How much do the electrons of Xe⁴⁴⁺ repel?

Xe⁴⁴⁺ (neon-like xenon) has 10 electrons and a fixed nucleus, with H = Σᵢ(−½∇ᵢ² − 54/rᵢ) + W (continuum, nonrelativistic, atomic units), where W sums 1/rᵢⱼ over 45 pairs. Bound ⟨W⟩ and ⟨Σ1/rᵢ⟩ in an exact ground state, of energy E.

Bounds are rounded outwards (lower ones down, upper ones up). The gap and percentages come from the printed numbers.

The Hartree–Fock determinant 1s² 2s² 2p⁶ ¹S gives E ≤ −5373.9. So for any number t, a lower bound L on H + tW gives, in the ground state, t⟨W⟩ ≥ L − E ≥ L + 5373.9. Smearing the 10 electrons to Gaussians of width s lowers their repulsion, and their difference from a screening charge (charges q shaped like exp(−r²/a²)) has a positive Coulomb energy. Dropping that square gives Onsager's inequality W ≥ Σᵢu(rᵢ) − D, with u(r) = maxₛ[Σq erf(r/√(a² + s²))/r − 1/(√(2π)s)] and D = ΣΣqq′/√(π(a² + a′²)). That leaves independent electrons, whose lowest levels we add up. At t = 0, (q, a) = (1.53, 0.027), (4.2, 0.071), (4.26, 0.13) gives D ≤ 476.55 (the unrounded sum of self-energies near 34.6, 99.1, 55.7 and cross terms near 95.5, 55.4, 136). At a few radii, with one term for each Gaussian and the smeared electron's self-energy last, adding the terms as rounded:

r | best s | u(r) | screened charge 54 − ru
0.02 | 0.021 | 45 + 62 + 36 − 19 = 124 | 51.5
0.05 | 0.030 | 28.2 + 53.8 + 34.4 − 13.3 = 103.1 | 48.8
0.1 | 0.049 | 15.1 + 37.8 + 29.4 − 8.1 = 74.2 | 46.6
0.2 | 0.096 | 7.6 + 20.6 + 19.6 − 4.2 = 43.6 | 45.3

Lower bounds on the filled levels of −½∇² − 54/r + u are 1s² −1339.11, 2s² −292.77, 2p⁶ −284.74, so E ≥ −4972.20 − 476.55 ≥ −5448.8. That gap, 74.9 or 1.4% of the upper bound's size, gets divided by t, so t can't be small, while a large t distorts the atom.

The ground state's kinetic energy is |E| (virial theorem), so rescaling it gives the sharper 2|E| − t⟨W⟩ ≤ 2√(|E||L|). As |E| − √(|E||L|) grows with |E| here, 5373.9 may stand for |E|. The table shows both versions.

t | L | ⟨W⟩, plain | ⟨W⟩, rescaled
−1 | −5832.0 | ≤ 459 | ≤ 449
−0.95 | −5812.4 | ≤ 462 | ≤ 453
−0.7 | −5714.8 | ≤ 487 | ≤ 480
−0.5 | −5637.6 | ≤ 528 | ≤ 522
−0.2 | −5523.6 | ≤ 749 | ≤ 744
0.7 | −5194.0 | ≥ 257 | ≥ 259
1.5 | −4916.9 | ≥ 304 | ≥ 311
2 | −4751.4 | ≥ 311 | ≥ 320
3 | −4438.9 | ≥ 311 | ≥ 326
5 | −3892.9 | ≥ 296 | ≥ 320
7 | −3510.3 | ≥ 266 | ≥ 294

At t = −1, the repulsion is gone, and L = −54²(2/2 + 8/8). Hence ⟨W⟩ ≤ 2(5373.9 − √(5373.9 × 5832.0))/(−1) ≤ 449.

At t = 3, with u and D multiplied by 4, (q, a) = (1.63, 0.029), (3.63, 0.084), (4.69, 0.16) gives 4D ≤ 1553.85 (the unrounded sum of self-energies near 146, 250, 219 and cross terms near 301, 212, 425) and, per electron, the lower bounds 1s² −1050.85, 2s² −114.80, 2p⁶ −92.28, so H + tW ≥ −2884.98 − 1553.85 ≥ −4438.9. Hence ⟨W⟩ ≥ 2(5373.9 − √(5373.9 × 4438.9))/3 ≥ 326.

So 326 ≤ ⟨W⟩ ≤ 449, around the determinant's 442. The width is 28% of that value and 1.6 times the energy gap, and rescaling removed 17% of the plain interval. The virial theorem also gives 54⟨Σ1/rᵢ⟩ = ⟨W⟩ + 2|E|, so ⟨Σ1/rᵢ⟩ is between (326 + 10747.8)/54 ≥ 205.0 and (449 + 10897.6)/54 ≤ 210.2. The determinant has 2 × 53.51 + 2 × 12.57 + 6 × 12.51 ≈ 207.2, subshell by subshell. The ratio of repulsion to nuclear attraction, ⟨W⟩/(⟨W⟩ + 2|E|), lies between 0.029 and 0.041.